7 repelling beads joined by 10 springs

Classical beads a to g move in three dimensions. Each of the springs ab, ac, bc, bf, cd, ce, cf, de, ef, fg has the energy r²/2, and each of the 21 pairs of beads adds 1/r², r being their distance. Springs can cross. Enclose the lowest energy E₀.

Bounds are rounded outwards (lower ones down, upper ones up), the best c down, and energies in other dimensions up. Gaps come from the printed bounds.

For any w > 0, 1/r² ≥ m(w) − wr²/2 with m = √(2w), and equality at w = 2/r⁴. Giving each pair a weight w leaves Σ m(w) plus a quadratic form in the positions, with the matrix Ω = L − L(w), where L is the springs' graph Laplacian and L(w) that of the weights. So Ω ⪰ 0 proves E₀ ≥ Σ m(w).

Equal weights. The degrees are 2, 3, 5, 2, 3, 4, 1, and det(λ − L) = λ(λ² − 5λ + 5)(λ⁴ − 15λ³ + 76λ² − 145λ + 77). Its lowest nonzero root, 0.8493, must cover the eigenvalue 7w of L(w), so w = 0.1213 (rounded down) and E₀ ≥ 10.34.

Paths. There are 10, 9, 2 pairs at graph distances D = 1, 2, 3. Try w = c/D⁴. By Cauchy–Schwarz a pair's r² is at most D times the sum of r² along a shortest path, so it loads each spring there by c/D³, shared equally among such paths. The loads, divided by c, are
fg: 1 + 3/8 + 2/27 = 1.4491
ac cd: 1 + (5/2)/8 + (1/2)/27 = 1.331
cf: 1 + 2/8 + 1/27 = 1.287
bf ef: 1 + 2/8 + (1/2)/27 = 1.2685
bc ce: 1 + (3/2)/8 = 1.1875
ab de: 1 + (1/2)/8 + (1/2)/27 = 1.081
Loads up to 1 keep Ω ⪰ 0, so c ≈ 0.6901. The unrounded c gives m ≈ 1.1748, 0.2937, 0.1305 and E₀ ≥ 14.65. Testing Ω directly allows c = 0.7691, for 15.46.

Free weights. E is convex in the Gram matrix of the beads, so its minimum in 6 dimensions is easy to find, and its unrounded distances give the best w, here rounded down.
pairs | D | r | w | m
ab de | 1 | 1.204 | 0.952 | 1.37986
ac cd | 1 | 1.311 | 0.676 | 1.16276
bc ce | 1 | 1.219 | 0.906 | 1.34611
bf ef | 1 | 1.288 | 0.726 | 1.20499
cf | 1 | 1.303 | 0.694 | 1.17813
fg | 1 | 1.333 | 0.634 | 1.12606
ad | 2 | 2.315 | 0.0696 | 0.37310
ae bd | 2 | 2.530 | 0.0488 | 0.31241
af df | 2 | 2.241 | 0.0792 | 0.39799
be | 2 | 2.139 | 0.0956 | 0.43726
bg eg | 2 | 2.313 | 0.0698 | 0.37363
cg | 2 | 2.636 | 0.0414 | 0.28775
ag dg | 3 | 3.451 | 0.014 | 0.16733
Ω has the diagonal 0.16, 0.202, 1.101, 0.16, 0.202, 1.062, 0.157, and exact elimination finds only the positive pivots 0.160, 0.187, 0.252, 0.05, 0.006, 0.003. So E₀ ≥ 16.0924. Weights of 14 digits (<0.01 s) give 16.098886, and with the best of 150 descents in 3D,
16.098886 ≤ E₀ ≤ 16.098887.

Relative to the upper bound, the gap is 36% with equal weights, 9.0% with paths, 4.0% with the best c and under 0.0001% with free weights. The relaxed optimum spans 2 dimensions (numerically), with Σx² = 7.94, 4.97 along its principal axes. In a ground state the form ½ Σ Ω_ij x_i·x_j of the 14-digit weights can't exceed their gap, 1×10⁻⁶. Past its lowest 3, the eigenvalues of that Ω exceed 0.15, so the squared distances from a plane sum to at most 2×10⁻⁵. In 1D the best found is 23.838.